Ground-state bootstrap of a circuit of six Josephson junctions on three islands

Superconducting islands 1, 2 and 3 and the ground, 0, are joined by the junctions 1–0, 1–2 (flux phase π), 1–3, 2–0 (area 0.75, two pairs at a time), 2–3 (flux phase π) and 3–0. A junction of the default area, 1, has capacitance C and Josephson energy 4, in units of e²/2C. H = 4nᵀc⁻¹n + V, where c is the capacitance matrix in units of C, nⱼ = −i ∂/∂φⱼ counts Cooper pairs, with no cut-off, and
  V = −4 cos φ₁ − 4 cos φ₃ − 4 cos(φ₁ − φ₃) + 4 cos(φ₁ − φ₂) − 3 cos 2φ₂ + 4 cos(φ₂ − φ₃).
Bound the ground energy E₀ on both sides.

Bounds, including derived ones, are rounded outwards (lower ones down, upper ones up). Gaps and growth factors come from the printed numbers.

Here c = [3, −1, −1; −1, 2.75, −1; −1, −1, 3], so the charging energy is (29n₁² + 32n₁n₂ + 30n₁n₃ + 32n₂² + 32n₂n₃ + 29n₃²)/14. The ground state is invariant under (φ₁, φ₂, φ₃) → (−φ₁, −φ₂, −φ₃) and (φ₁, φ₃) → (φ₃, φ₁). For an angle θ, write i[H, θ] = 2κm with [θ, m] = i, and V′ = i[m, V]. The stationarity of m sin tθ is the recursion 2κt⟨m cos tθ m⟩ = ⟨V′ sin tθ⟩ − ½κt³⟨cos tθ⟩. For instance, at t = 1:
  θ = φ₁: κ = 29/14, m = (29n₁ + 16n₂ + 15n₃)/29, V′ = (116 sin φ₁ + 60 sin φ₃ + 56 sin(φ₁ − φ₃) − 52 sin(φ₁ − φ₂) + 96 sin 2φ₂ − 4 sin(φ₂ − φ₃))/29
    ⟨m cos θ m⟩ = (1624 − 841⟨cos φ₁⟩ − 728⟨cos φ₂⟩ + 784⟨cos φ₃⟩ − 1624⟨cos 2φ₁⟩ − 840⟨cos(φ₁ + φ₃)⟩ + 840⟨cos(φ₁ − φ₃)⟩ − 784⟨cos(2φ₁ − φ₃)⟩ + 728⟨cos(2φ₁ − φ₂)⟩ − 1344⟨cos(φ₁ + 2φ₂)⟩ + 56⟨cos(φ₁ + φ₂ − φ₃)⟩ − 56⟨cos(φ₁ − φ₂ + φ₃)⟩ + 1344⟨cos(φ₁ − 2φ₂)⟩)/3364
  θ = φ₁ − φ₃: κ = 2, m = 0.5n₁ − 0.5n₃, V′ = 2 sin φ₁ − 2 sin φ₃ + 4 sin(φ₁ − φ₃) − 2 sin(φ₁ − φ₂) − 2 sin(φ₂ − φ₃)
    ⟨m cos θ m⟩ = 0.5 + 0.25⟨cos φ₁⟩ + 0.25⟨cos φ₃⟩ − 0.25⟨cos(φ₁ − φ₃)⟩ − 0.25⟨cos(φ₁ − φ₂)⟩ − 0.25⟨cos(φ₂ − φ₃)⟩ − 0.25⟨cos(2φ₁ − φ₃)⟩ − 0.25⟨cos(φ₁ − 2φ₃)⟩ − 0.5⟨cos(2φ₁ − 2φ₃)⟩ + 0.25⟨cos(2φ₁ − φ₂ − φ₃)⟩ + 0.25⟨cos(φ₁ + φ₂ − 2φ₃)⟩

For a real periodic F, H is the local energy ε = (H exp F)/exp F plus a positive form in the operators ∂ⱼ − ∂ⱼF. Take
  F = 0.7 cos φ₁ + 0.7 cos φ₃ + 0.7 cos(φ₁ − φ₃) − 0.7 cos(φ₁ − φ₂) + 0.2 cos 2φ₂ − 0.7 cos(φ₂ − φ₃)
  ∂₁F = −0.7 sin φ₁ − 0.7 sin(φ₁ − φ₃) + 0.7 sin(φ₁ − φ₂)
  ∂₂F = −0.7 sin(φ₁ − φ₂) − 0.4 sin 2φ₂ + 0.7 sin(φ₂ − φ₃)
  ∂₃F = −0.7 sin φ₃ + 0.7 sin(φ₁ − φ₃) − 0.7 sin(φ₂ − φ₃)
  ε = (−7568 − 8512 cos φ₁ + 2548 cos φ₂ − 8512 cos φ₃ + 1421 cos 2φ₁ + 896 cos(φ₁ + φ₂) + 1470 cos(φ₁ + φ₃) − 10220 cos(φ₁ − φ₃) + 8512 cos(φ₁ − φ₂) − 3280 cos 2φ₂ + 896 cos(φ₂ + φ₃) + 8512 cos(φ₂ − φ₃) + 1421 cos 2φ₃ + 1372 cos(2φ₁ − φ₃) − 1274 cos(2φ₁ − φ₂) + 896 cos(φ₁ + 2φ₂) − 98 cos(φ₁ + φ₂ − φ₃) + 1372 cos(φ₁ − 2φ₃) + 196 cos(φ₁ − φ₂ + φ₃) − 98 cos(φ₁ − φ₂ − φ₃) − 896 cos(φ₁ − 2φ₂) + 896 cos(2φ₂ + φ₃) − 896 cos(2φ₂ − φ₃) − 1274 cos(φ₂ − 2φ₃) + 1372 cos(2φ₁ − 2φ₃) − 1372 cos(2φ₁ − φ₂ − φ₃) + 1421 cos(2φ₁ − 2φ₂) − 1372 cos(φ₁ + φ₂ − 2φ₃) + 1470 cos(φ₁ − 2φ₂ + φ₃) − 896 cos(φ₁ − 3φ₂) + 512 cos 4φ₂ − 896 cos(3φ₂ − φ₃) + 1421 cos(2φ₂ − 2φ₃))/2800
A sum of squares proves ε ≥ −15, so E₀ ≥ −15.

At level L, an operator O combines products of up to L of V's exponentials, and of up to L − 1 with one nⱼ. Every state has ⟨O†O⟩ ≥ 0, and the ground state is stationary and has ⟨O†[H, O]⟩ ≥ 0 too. The least and greatest ⟨H⟩ that they allow bound E₀, by exactly checked semidefinite duals. The gap is from the lower bound to the best trial energy, relative to the zero-point energy, E₀ − min V ≈ 9.16.

L | operators | lower, from ⟨O†O⟩ alone | lower | upper | gap | seconds
1 | 16 | −14.84 | −14.60 | none | 0.083 | 0.1
2 | 108 | −13.852 | −13.8435 | −10.63 | 3.6×10⁻⁴ | 15

Trial states give E₀ ≤ −12.12 (a product state) and E₀ ≤ −13.8402 (all |nⱼ| ≤ 9). With constraints left out at level 2:

restriction | lower | distance from the best trial energy grows by
no exponential multiplies an nⱼ | −13.890 | ×15
no product of two exponentials | −13.888 | ×14
no new operator uses φ₁ or φ₃ | −13.891 | ×15

The constraints bound other means too. The last two columns are uncertified.

mean of | certified at level 2, with ⟨H⟩ ≤ the trial energy | an optimum of ⟨O†O⟩ ≥ 0 at level 1 | product state
cos φ₁ | [0.8248, 0.8261] | 0.82 | 0.84
cos(φ₁ − φ₂) | [−0.8261, −0.8248] | −0.82 | −0.72
cos(φ₁ − φ₃) | [0.82253, 0.82337] | 0.82 | 0.71
cos 2φ₂ | [0.4977, 0.4991] | 0.58 | 0.55

O = −0.5 sin φ₁ + 0.5 sin φ₃ − sin(φ₁ − φ₃) + 0.5 sin(φ₁ − φ₂) + 0.5 sin(φ₂ − φ₃) has zero mean, ⟨O[H, O]⟩ ≤ 5.708 and ⟨O²⟩ ≥ 1.069, so E₁ − E₀ ≤ 5.340 (diagonalization gives 5.117). Second-order perturbation theory gives −19.94, which is provably too low. The harmonic approximation min V + ½Σω, with min V ≈ −23 and ω ≈ 5.66, 5.66, 8.55, gives −13.065, which is provably too high.